The first light-hole miniband of a GaAs/AlGaAs superlattice with two layers in 9.5 nm

At zero in-plane momentum, a light hole's envelope u(z) has H = −(d/dz) p (d/dz) + V, with p = (38.1/m) meV nm² for a relative mass m. These model layers repeat without end:

layer | material | d (nm) | V (meV) | m
1 | Al0.4Ga0.6As | 2.5 | 200 | 0.13
2 | GaAs | 7 | 0 | 0.09

Enclose miniband 1 for all Bloch vectors, in meV.

All bounds are rounded outwards (lower ones down, upper ones up). Widths, gaps and percentages come from the printed bounds.

A free (Neumann) cut lets u jump, so it can only lower the levels. A hard (Dirichlet) one forces u = 0, and can only raise them. Neither leaves any dependence on the Bloch vector. Cutting all two interfaces leaves boxes with levels V + p(jπ/d)², from j = 0 if free and j = 1 if hard. Here p ≈ 293, 423.3 and pπ²/d² ≈ 463, 85.3. Rounded outwards, the free levels start 0, 85 and the hard ones 86, 342.

Each level is certified by a count. A layer's solution with end values u and w gives ⟨H − E⟩ = a(u² + w²) − 2buw, where q = √(|E − V|/p), a = pq cot qd and b = pq/sin qd (hyperbolic if E < V). Adding these forms gives an exact Schur complement, a cyclic matrix in which neighbouring interfaces couple by −b (the last by +b if u is antiperiodic). So the levels below E number Σ ⌊qd/π⌋, over layers with E > V, plus that matrix's negative pivots (Wittrick–Williams).

By Floquet theory the bottom of miniband 1 is the first periodic level. At E = 31.6, with p and q unrounded in the later columns:

layer | E − V | q | qd | a | b
1 | −168.4 | 0.7580 | 1.895 | 232.43 | 68.33
2 | 31.6 | 0.2732 | 1.912 | −41.13 | 122.76

From the interface before layer 1, the diagonal is 191.30, 191.30 and the corner entry −191.09. These rounded entries have pivots 191, 0.42, of the same signs as the exact ones, so the count is 0 + 0 = 0 and the bottom is above 31.6.

The top of miniband 1 is the first antiperiodic level. At E = 44.7:

layer | E − V | q | qd | a | b
1 | −155.3 | 0.7279 | 1.820 | 224.85 | 71.01
2 | 44.7 | 0.3249 | 2.275 | −116.77 | 180.44

From the interface before layer 1, the diagonal is 108.08, 108.08 and the corner entry 109.43. These rounded entries have pivots 108, −2.7, of the same signs as the exact ones, so the count is 0 + 1 = 1 and the top is below 44.7.

Bisecting on the same count gives the levels for each choice of cut:

cut at | bottom ≥ | top ≤ | excess over the last row's width | time
every interface | 0 | 86 | 562% | –
middle of layer 1 only | 31.62 | 44.61 | none to these digits | 36 ms on average
middle of layer 2 only | 31.6 | 126.2 | 628% | –
no cut | 31.62 | 44.61 | – | 25 ms

With no cut, the bottom is also at most 31.63 and the top at least 44.60, so the width lies in [12.97, 12.99]. Miniband 2 starts in [126.19, 126.20], so the gap above lies in [81.58, 81.60].